Moment hierarchy for a Kitaev–Heisenberg-type model on the simplex-decorated martini lattice, K = (−1, −1, −1, −1, −1), J = 1

Spins 1/2 with Pauli matrices σ = (X, Y, Z) sit on the infinite martini lattice with every site replaced by a fully connected group of sites, one for each of its bonds. Its 2D cell has twelve sites (A1 to A3, B1 to B6, C1 to C3), and C3(−1,0) is C3 shifted by (−1,0) cells. Each cell's 18 bonds form five symmetry classes:
class 1, K₁ = −1: x-bonds A1–B1, A3–B6; y-bonds A1–B2, A2–B4; z-bonds A2–B3, A3–B5 (making three-site paths)
class 2, K₂ = −1: x-bond B3–B4; y-bond B5–B6; z-bond B1–B2 (making dimers)
class 3, K₃ = −1: x-bond C2–C3; y-bond C1–C2; z-bond C1–C3 (making triangles)
class 4, K₄ = −1: x-bond B2–B5; y-bond B1–B3; z-bond B4–B6 (making dimers)
class 5, K₅ = −1: x-bond A2–C1; y-bond A3–C3(−1,0); z-bond A1–C2(0,−1) (making dimers)
H = Σ K σᵞᵢσᵞⱼ + J Σ σᵢ·σⱼ counts each bond once, with J = 1. Here γ is the bond's own axis. Bound the ground-state energy per site, e.

Bounds and proved ranges are rounded outwards (lower ends down, upper ends up), and a tiny safety margin can shift even round values. Gaps and percentages come from the printed numbers.

Let k₁, k₂, k₃, k₄, k₅ be the means of ⟨σᵞσᵞ⟩ over each class and c₁, c₂, c₃, c₄, c₅ those of ⟨σ·σ⟩ over each class. Then e = −0.5 k₁ − 0.25 k₂ − 0.25 k₃ − 0.25 k₄ − 0.25 k₅ + 0.5 c₁ + 0.25 c₂ + 0.25 c₃ + 0.25 c₄ + 0.25 c₅. A symmetry that permutes the bonds' axes permutes X, Y and Z with them, by a rotation that includes time reversal if the permutation is odd. One bond is diagonal in Bell states, with levels −2, 2, 0, 0. Term by term, e ≥ −(3/2) × 2 = −3.0000.

Any state bounds e from above. These repeat a unit along the given cell vectors, perhaps with commuting or disjoint gates on top, so that interval arithmetic can evaluate them on the infinite lattice.
optimized unit | repeated by | e ≤
twelve unentangled spins | (1,0) (0,1) | −1 + 10⁻⁶
twelve spins with 18 commuting gates exp(−iθSᶻSᶻ), one a bond, in local axes | (1,0) (0,1) | −1.1755
two 12-site clusters | (1,0) (1,−2) | −1.2276
two 12-site clusters joined by four 4-site gates | (1,0) (1,−2) | −1.2787

The matrix ⟨P†Q⟩ over any list of operators is positive semidefinite in every state. A ground state averaged over symmetries keeps its energy, so entries can be equated under translations and 6 point operations, and many vanish or coincide by spin symmetries and time reversal. Optimizing over the remaining entries, or moments, is a semidefinite program, whose dual certificate is verified in interval arithmetic. Lists are centred on A1, B1 and C1, with 1 included, and reach is the sum of an operator's sites' distances from the centre, in bonds. For example, with A1, B1, B2, C2(0,−1) as sites 0 to 3, the matrix's real part includes
P \ Q | X₀ | X₁ | X₂ | iZ₀Y₂ | iZ₀Y₃
X₀ | 1 | k₁ | ⟨X₀X₂⟩ | k₁ | ⟨Y₀Y₃⟩
X₁ | k₁ | 1 | ⟨X₁X₂⟩ | 0 | 0
X₂ | ⟨X₀X₂⟩ | ⟨X₁X₂⟩ | 1 | −⟨Z₀Z₂⟩ | 0
iZ₀Y₂ | k₁ | 0 | −⟨Z₀Z₂⟩ | 1 | ⟨Y₂Y₃⟩
iZ₀Y₃ | ⟨Y₀Y₃⟩ | 0 | 0 | ⟨Y₂Y₃⟩ | 1

rung | operators added (how many at each centre) | moments | e ≥ | relative gap to −1.2787 | seconds
1 | X, Y, Z to reach 1 (12+12+12); H's own bond strings to reach 1 (9+9+9) | 23 | −1.5275 | 19% | <0.1
2 | X, Y, Z to reach 3 (42+39+42); H's own bond strings to reach 4 (27+27+27) | 337 | −1.5237 | 19% | 0.1
3 | other Pauli strings on bonds to reach 3 (48+48+48) | 577 | −1.4275 | 12% | 0.2
4 | products of spins two steps apart to reach 2 (54+54+54) | 1096 | −1.4062 | 10% | 0.6
5 | three-spin products to reach 2 (81+81+81) | 1306 | −1.3830 | 8.2% | 1
6 | X, Y, Z to reach 4 (60+54+66); other Pauli strings on bonds to reach 4 (54+54+54); three-spin products to reach 4 (243+243+243) | 4305 | −1.3590 | 6.3% | 20
Three-spin products live on connected triples.

Starting from rung 5's −1.3830, each group of operators is either dropped or extended by one shell, and the extensions' gains were used to choose rung 6:
operators | e ≥ if dropped | next reach (how many) | moments | e ≥ if extended
X, Y, Z | −1.4167 | 4 (60+54+66) | 2028 | −1.3785
H's own bond strings | −1.3834 | 5 (45+45+45) | 1797 | −1.3800
other Pauli strings on bonds | −1.4144 | 4 (54+54+54) | 1405 | −1.3823
products of spins two steps apart | −1.3978 | 3 (72+72+72) | 1669 | −1.3823
three-spin products | −1.4062 | 3 (189+189+189) | 1684 | −1.3638
Dropping X, Y, Z costs most, 0.0337 or 32% of that rung's gap. Of the extensions that were run, that of three-spin products gains most, 0.0192 or 18% of that rung's gap.

Rung 6 raises the −3.0000 found by hand to −1.3590, with a separate certificate that isn't printed. So −1.3590 ≤ e ≤ −1.2787, which is 0.2787 to 0.3590 below the unentangled state's −1. Diagonalizing 12 sites with periods (1,0) (0,1) gives an uncertified −1.3294. Minimizing and maximizing a mean under rung 5 and e ≤ −1.2787 bounds it too.
symmetry-averaged mean | rung 6, uncertified | best trial state | proved range
k₁ | −0.030 | −0.001 | −0.488 to 0.437
k₂ | −0.067 | −0.085 | −0.825 to 0.639
k₃ | 0.003 | 0.030 | not run
k₄ | −0.719 | −0.762 | not run
k₅ | −0.744 | −0.653 | not run
c₁ | −0.690 | −0.600 | not run
c₂ | −0.730 | −0.715 | not run
c₃ | −0.664 | −0.506 | not run
c₄ | −2.094 | −2.160 | not run
c₅ | −2.157 | −2.006 | −2.869 to −0.670

At other values of J, rung 5 and a state with commuting gates, its repeating unit and angles chosen afresh for each row, give these bounds, beside some of the rung's uncertified means:
J | e ≥ | e ≤ | relative gap | c₁ | c₂ | c₃ | c₄ | c₅
0.25 | −0.7030 | −0.6811 | 3.2% | 0.04 | 0.03 | 0.04 | 0.23 | 0.23
0.5 | −0.7501 | −0.7499 | 0.027% | −0.33 | −0.33 | −0.33 | −0.33 | −0.33
0.75 | −0.9703 | −0.9247 | 4.9% | −0.58 | −0.74 | −0.58 | −1.33 | −1.72
1.25 | −1.8407 | −1.5330 | 20% | −0.76 | −0.77 | −0.74 | −2.19 | −2.23
1.5 | −2.3105 | −1.9419 | 19% | −0.77 | −0.79 | −0.76 | −2.23 | −2.25
2 | −3.2636 | −2.7321 | 19% | −0.78 | −0.79 | −0.78 | −2.25 | −2.27